Heat-bath dynamics of a gas of hard rods

Each site of an infinite chain is empty (0) or holds a particle (1). There may be no pair of particles at distance 1. A configuration's weight has a factor 6 for each particle. At rate 1 each site is redrawn given all the others. Bound the generator's gap Δ in equilibrium.

All bounds are rounded outwards (lower ones down, upper ones up). The percentage width comes from the printed bounds, as does the percentage after “at least”, which is rounded down.

Minus the generator is H = Σhᵢ, with projectors hᵢ = 1 − (conditional average over site i). In each context, with a dot for that site, the odds of 0:1 are
1:6 in 0·0
Elsewhere its value is forced.
The moves connect all fillings of 2 or more sites, so only constants are invariant.

Path coupling gives Δ ≥ κ if a one-site difference between two copies always heals faster, by κ, than it spreads. It spreads to a neighbour at the difference of that neighbour's two flip rates. The worst contexts, one for each net rate:
context | healing rate | spreading rates at offsets −1,1 | net
10·01 | 1 | 0, 0 | 1
00·01 | 1 | 6/7, 0 | 1/7
00·00 | 1 | 6/7, 6/7 | −5/7
So it fails.

H² is H plus anticommutators, and only nearby ones can be negative. They obey {hᵢ,hⱼ} ≥ −c(hᵢ + hⱼ), with c the largest canonical correlation below 1 between the two sites, given the rest. The leading cases, one for each nonzero value:
context | joint weights | c²
0··0 | [[1,6], [6,0]] | 36²/(7·6·7·6) = 36/49
So c ≤ 6/7: H² ≥ (1 − 2c)H has coefficient −5/7 and fails.

The transfer matrix on 0, 1 is [[1,6], [1,0]]. From (x + 2)(x − 3) = 0 its top eigenvalue is 3, with left vector (1, 2) and right (3, 1). So P(00) = 1/5, P(01) = 2/5, P(10) = 2/5.

Upper bounds. A test function Σₓe^(ikx)uₓ gives Δ ≤ f/S, its Dirichlet form over its variance, per site. Below, [w] is 1 where the string w occurs and 0 elsewhere. For u = [0] at k = π, f sums probability × rate × |change|² over one direction of each move that contributes: (1→0) 2/5 × 1/7 × 1. S is the Fourier sum of the covariances at all distances. The best few distinct bounds from each length of string, with k the best multiple of π/2 or π/3 for each u:
u | mean | covariance at distance 0, 1, … | k | S | f | Δ ≤
[0] | 3/5 | 6/25, −4/25, 8/75 | π | 6/5 | 2/35 | 1/21
[00] | 1/5 | 4/25, 2/75, −4/225 | 2π/3 | 6/35 | 2/35 | 1/3
[01] | 2/5 | 6/25, −4/25, 8/75 | π | 6/5 | 2/35 | 1/21
[010] | 2/5 | 6/25, −4/25, 8/75 | π | 6/5 | 2/35 | 1/21
[101] | 4/15 | 44/225, −16/225, 8/75 | π | 44/45 | 8/63 | 10/77
[0101] | 4/15 | 44/225, −16/225, 8/75, −16/225 | π | 44/45 | 8/63 | 10/77
Optimizing u on 2, 3, 4, 7, 9 sites (1, 2, 3, 13, 34 parameters, 0.08 s) gives Δ ≤ 1/21, 0.0325712, 0.0325712, 0.0325712, 0.0325712 at k = π.

Lower bounds. Let εₘ be the least nonzero level of m consecutive terms with the worst fixed boundary. Terms more than 1 apart commute, so their products are ≥ 0, and ‖h‖ ≤ 1. Squaring the block and adding its translates, as Knabe did, then gives Δ ≥ (mεₘ − 1)/(m − 1), which no length below makes positive. A semidefinite program also finds a γ for which H² − γH splits into positive m-term pieces and positive distant products, so Δ ≥ γ.
m | largest matrix | εₘ ≥ | that boundary | unknowns in the program | γ | seconds
2 | 3 | 1/7 | 0…0 | 1 | fails (≈ −0.71) | 0.01
3 | 5 | 0.1024 | 0…0 | 5 | fails (≈ −0.078) | 0.01
4 | 8 | 0.0831 | 0…0 | 17 | 0.0325711 | 0.04
5 | 13 | 0.0697 | 0…0 | – | not run | <0.01
6 | 21 | 0.0614 | 0…0 | – | not run | <0.01
7 | 34 | 0.0554 | 0…0 | – | not run | <0.01
8 | 55 | 0.0511 | 0…0 | – | not run | <0.01
9 | 89 | 0.0479 | 0…0 | – | not run | 0.01

So 0.0325711 ≤ Δ ≤ 0.0325712, a width of under 0.001% of the upper bound. The level ε₉ exceeds Δ by at least 47%.